Heisenberg tree of five spins with a mode that stretches two bonds

With Pauli matrices X, Y, Z, and no cut-off on the quanta, whose energy is the unit,
H = h + a†a + gV(a + a†), g = 0.2,
h = 0.5(X₁X₂ + Y₁Y₂ + Z₁Z₂ + X₂X₃ + Y₂Y₃ + Z₂Z₃ + X₃X₄ + Y₃Y₄ + Z₃Z₄ + X₃X₅ + Y₃Y₅ + Z₃Z₅),
V = X₁X₂ + Y₁Y₂ + Z₁Z₂ + X₃X₄ + Y₃Y₄ + Z₃Z₄.
Enclose the lowest energy E.

Bounds are rounded outwards (lower ones down, upper ones up). Gaps come from the printed numbers.

h has the lowest level −3.709. With |A|² = A†A, dropping |a + gV|² leaves h − 0.04V² ≥ −4.893, where
V² = 6 − 2(X₁X₂ + Y₁Y₂ + Z₁Z₂ + X₃X₄ + Y₃Y₄ + Z₃Z₄) + 2(X₁X₂X₃X₄ + X₁X₂Y₃Y₄ + X₁X₂Z₃Z₄ + Y₁Y₂X₃X₄ + Y₁Y₂Y₃Y₄ + Y₁Y₂Z₃Z₄ + Z₁Z₂X₃X₄ + Z₁Z₂Y₃Y₄ + Z₁Z₂Z₃Z₄).
The bound ignores the commutators
C = [h, V] = i(X₁Y₂Z₃ − X₁Z₂Y₃ − Y₁X₂Z₃ + Y₁Z₂X₃ + Z₁X₂Y₃ − Z₁Y₂X₃ − X₂Y₃Z₄ + X₂Z₃Y₄ + Y₂X₃Z₄ − Y₂Z₃X₄ − Z₂X₃Y₄ + Z₂Y₃X₄ − X₃Y₄Z₅ + X₃Z₄Y₅ + Y₃X₄Z₅ − Y₃Z₄X₅ − Z₃X₄Y₅ + Z₃Y₄X₅),
D = [V, C] = 4(X₁X₃ + Y₁Y₃ + Z₁Z₃ + X₂X₄ + Y₂Y₄ + Z₂Z₄ − X₃X₅ − Y₃Y₅ − Z₃Z₅ + X₄X₅ + Y₄Y₅ + Z₄Z₅) − 8(X₂X₃ + Y₂Y₃ + Z₂Z₃) − 4(X₁Y₂X₃Y₄ − X₁Y₂Y₃X₄ + X₁Z₂X₃Z₄ − X₁Z₂Z₃X₄ − Y₁X₂X₃Y₄ + Y₁X₂Y₃X₄ + Y₁Z₂Y₃Z₄ − Y₁Z₂Z₃Y₄ − Z₁X₂X₃Z₄ + Z₁X₂Z₃X₄ − Z₁Y₂Y₃Z₄ + Z₁Y₂Z₃Y₄),
C†C = 18 − 2(X₁X₂ + Y₁Y₂ + Z₁Z₂ + X₁X₃ + Y₁Y₃ + Z₁Z₃ + X₂X₄ + Y₂Y₄ + Z₂Z₄ + X₃X₅ + Y₃Y₅ + Z₃Z₅ + X₄X₅ + Y₄Y₅ + Z₄Z₅) − 4(X₁X₄ + Y₁Y₄ + Z₁Z₄ + X₂X₃ + Y₂Y₃ + Z₂Z₃ − X₂X₅ − Y₂Y₅ − Z₂Z₅ + X₃X₄ + Y₃Y₄ + Z₃Z₄) + 4(X₁X₂X₃X₄ + Y₁Y₂Y₃Y₄ + Z₁Z₂Z₃Z₄ − X₂X₃X₄X₅ − Y₂Y₃Y₄Y₅ − Z₂Z₃Z₄Z₅) + 2(X₁X₂Y₃Y₄ + X₁X₂Z₃Z₄ + X₁Y₂X₃Y₄ + X₁Z₂X₃Z₄ + Y₁X₂Y₃X₄ + Y₁Y₂X₃X₄ + Y₁Y₂Z₃Z₄ + Y₁Z₂Y₃Z₄ + Z₁X₂Z₃X₄ + Z₁Y₂Z₃Y₄ + Z₁Z₂X₃X₄ + Z₁Z₂Y₃Y₄ − X₁Y₂X₄Y₅ + X₁Y₂Y₄X₅ − X₁Z₂X₄Z₅ + X₁Z₂Z₄X₅ + Y₁X₂X₄Y₅ − Y₁X₂Y₄X₅ − Y₁Z₂Y₄Z₅ + Y₁Z₂Z₄Y₅ + Z₁X₂X₄Z₅ − Z₁X₂Z₄X₅ + Z₁Y₂Y₄Z₅ − Z₁Y₂Z₄Y₅ − X₂X₃Y₄Y₅ − X₂X₃Z₄Z₅ − X₂Y₃X₄Y₅ − X₂Z₃X₄Z₅ − Y₂X₃Y₄X₅ − Y₂Y₃X₄X₅ − Y₂Y₃Z₄Z₅ − Y₂Z₃Y₄Z₅ − Z₂X₃Z₄X₅ − Z₂Y₃Z₄Y₅ − Z₂Z₃X₄X₅ − Z₂Z₃Y₄Y₅).

Eigenstates have ⟨[H, Va]⟩ = ⟨(C − V)a − gV²⟩ = 0. Adding cg times this and its adjoint turns the square into |a + g(1 − c)V − gcC|², and leaves h − g²[(1 + c²)V² − c(1 − c)D + c²C†C]. Its lowest level, a lower bound on E for any c, is at least −4.866 at c = 0.03, −4.854 at 0.05, −4.841 at 0.1, −4.854 at 0.15 and −4.892 at 0.2 (near the best of eleven values tried, 10 ms in all). For c = 0.1 the operator is
h − 0.0404V² + 0.0036D − 0.0004C†C.

The adiabatic bound works with the coordinate q = (a + a†)/2 instead. The zero-point energy of an oscillator of frequency κ gives a†a ≥ (1 − κ²)q² − (1 − κ)/2, and what is left can be minimized at each q. The lowest level of h + 0.4qV is concave in q, so it lies above its chords, and its slope is at most 2.4 in size. At q = −1.4, −1.2, …, 1.4 it is at least −2.09, −2.044, −2.237, −2.464, −2.726, −3.022, −3.351, −3.71, −4.093, −4.495, −4.912, −5.342, −5.78, −6.225, −6.676. With κ = 0.2 the worst piece is −3.555 − 2.225q + 0.96q² − 0.4, at q ≈ 1.159, so E ≥ −5.245. A finer and wider grid gives −5.244 at κ = 0.2, and a coherent state at q = 1.1 gives E ≤ −4.791.

Ritz gives −4.321 with 1 quantum, −4.599 with 2, −4.781 with 4 and −4.807908 with 8. From below, E ≥ x if every 32×32 pivot Fₙ = h + n − x − (n + 1)g²VFₙ₊₁⁻¹V is positive, where a completed square shows Fₙ ≥ n/2 for large n. With that and Ritz at 20 quanta, E is in [−4.8079704, −4.8079703] (60 ms). Relative to the shift from h's level (≈ 1.10) the gaps are 7.7% (square), 3.0% (commutator) and 40% (adiabatic).

uncertified means | h | V² | D | C†C
lowest level at c = 0 | −3.62 | 31.76 | 26.38 | 59.51
at c = 0.1 | −3.59 | 32.29 | 22.60 | 59.10
Ritz state, with ⟨a†a⟩ ≈ 1.2 | −3.56 | 32.70 | 20.83 | 59.16

As g varies, with the lower bounds on the left:
g | square | commutator (c) | adiabatic (κ) | E | coherent state
0.05 | −3.777 | −3.772 (0.15) | −3.963 (0.75) | [−3.768, −3.767] | −3.764
0.1 | −3.985 | −3.966 (0.15) | −4.276 (0.5) | [−3.952, −3.951] | −3.941
0.15 | −4.351 | −4.315 (0.1) | −4.685 (0.3) | [−4.289, −4.288] | −4.271
0.2 | −4.893 | −4.841 (0.1) | −5.244 (0.2) | [−4.808, −4.807] | −4.791
0.3 | −6.547 | −6.490 (0.05) | −6.925 (0.1) | [−6.453, −6.452] | −6.441
0.4 | −8.971 | −8.917 (0.05) | −9.377 (0.05) | [−8.891, −8.890] | −8.886